Quantum energy of scalar vibrations on the stacked kagome lattice at T = 1/4

The infinite stacked kagome lattice has sites A, B and C in each cell (r₁,r₂,r₃). The bonds are A–A(0,0,1), A–B, A–B(−1,0,0), A–C, A–C(0,−1,0), B–B(0,0,1), B–C, B–C(1,−1,0), C–C(0,0,1) and their translates, where a bare letter means cell 0. Each site has one displacement u, with mass 4 on A and 1 on B, C. Bonds have energy ½κ(u − u′)², with κ = 1 on every bond. With ħ and Boltzmann's constant 1, bound W, the excess of the quantum over the classical mean energy per mode.

Bounds are rounded outwards (lower ones down, upper ones up), and the gaps between them come from the printed numbers.

W is the mean of g = T(y coth y − 1), y = 2√x, over the eigenvalues x = ω² of D, the matrix of force constants with each row divided by the mass of its site. As a sum of 2Tx/(x + ν²) over Matsubara frequencies ν, g(x) has derivatives of alternating sign. The absolute entries of D map the site weights (1, 4, 4) to (6, 42, 42), at most 21/2 times as much, so x ≤ 21/2.

Site A has two springs to mass 4 and four springs to mass 1, so Dᵢᵢ = 3/2 and (D²)ᵢᵢ = (3/2)² + 2×1/16 + 4×1/4 = 27/8.
Each of the two sites B and C has two springs to mass 4 and four springs to mass 1, so Dᵢᵢ = 6 and (D²)ᵢᵢ = 6² + 2×1/4 + 4×1 = 81/2.

For k = 0, 1, …, the moments mₖ = ⟨xᵏ⟩ begin 1, 9/2, 225/8, 3197/16, 194337/128, 3090767/256, 101757005/1024. The means of (21/2 − x)xᵏ begin 6, 153/8, 191/2, 74211/128, 495155/128, 28055209/1024.

A Gauss, Radau or Lobatto rule replaces the spectrum by a few weighted nodes with the same moments up to order K, fixing none, one or both ends of x's range as nodes. The others are the roots of a polynomial that is orthogonal under the weight which vanishes at those ends. The rule integrates a Hermite interpolant of g, whose remainder has one sign, so rules with a node at 0 give lower bounds and the others upper bounds.
K = 1: Lobatto gives (4/7) g(0) + (3/7) g(21/2), so W ≥ 0.587.
   Gauss gives g(9/2), so W ≤ 0.812.
K = 2: Radau gives (7/25) g(0) + (18/25) g(25/4), so W ≥ 0.720.
   Radau gives (32/39) g(51/16) + (7/39) g(21/2) ≈ 0.5285 + 0.2459, so W ≤ 0.775.
K = 3: Lobatto gives 0.2067 g(0) + 0.6955 g(764/153) + 0.09780 g(21/2) ≈ 0 + 0.603 + 0.134, so W ≥ 0.737.
   Gauss, from the roots of 504x² − 4688x + 6921, gives 0.5268 g(1.841) + 0.4732 g(7.461) ≈ 0.229 + 0.528, so W ≤ 0.757.
K = 4: Radau, from the roots of 110736x² − 1241532x + 2842589, gives 0.1302 g(0) + 0.5132 g(3.207) + 0.3566 g(8.005) ≈ 0 + 0.3319 + 0.4153, so W ≥ 0.7472.
   Radau, from the roots of 212208x² − 1691856x + 2015147, gives 0.43657 g(1.4576) + 0.51502 g(6.5151) + 0.04841 g(21/2) ≈ 0.15864 + 0.52858 + 0.06633, so W ≤ 0.7536.
K = 5: Lobatto, from the roots of x² − 9.459x + 16.92, gives 0.09067 g(0) + 0.436925 g(2.395) + 0.438515 g(7.064) + 0.0338896 g(21/2) ≈ 0 + 0.23025 + 0.47315 + 0.04644, so W ≥ 0.7498.
   Gauss, from the roots of 11844640x³ − 179331696x² + 736890362x − 639009809, gives 0.3602 g(1.179) + 0.4332 g(5.255) + 0.2066 g(8.706) ≈ 0.1107 + 0.3883 + 0.2532, so W ≤ 0.7522.

Gaps are relative to the last row's midpoint, W ≈ 0.752, and some odd K are skipped.
K | W ≥ | W ≤ | gap/W
6 | 0.75113 | 0.75186 | 0.097%
7 | 0.75139 | 0.75168 | 0.039%
8 | 0.751527 | 0.751625 | 0.013%
10 | 0.751572 | 0.751588 | 0.0021%
12 | 0.7515799 | 0.7515819 | 0.00027%
14 | 0.75158086 | 0.75158115 | 3.9×10⁻⁵%
These rules and 16 exact moments took 0.2 s. The Wigner–Kirkwood series begins 3/2 − 5/2 + 6394/945 − 21593/1050 ≈ −14.80, with growing terms. Over a range of T, K = 8 gives:
T | W ≥ | W ≤
1 | 0.341498 | 0.341499
1/2 | 0.559115 | 0.559116
1/4 | 0.751527 | 0.751625
1/8 | 0.8692 | 0.8706
1/16 | 0.9301 | 0.9330

Taking diagonal elements on B alone, with moments 1, 6, 81/2, 1175/4, 35965/16, 573911/32, …, bounds its kinetic energy per coordinate: 0.600663249 ≤ ⟨p²/2m⟩ ≤ 0.600663325, where classically it is 1/8.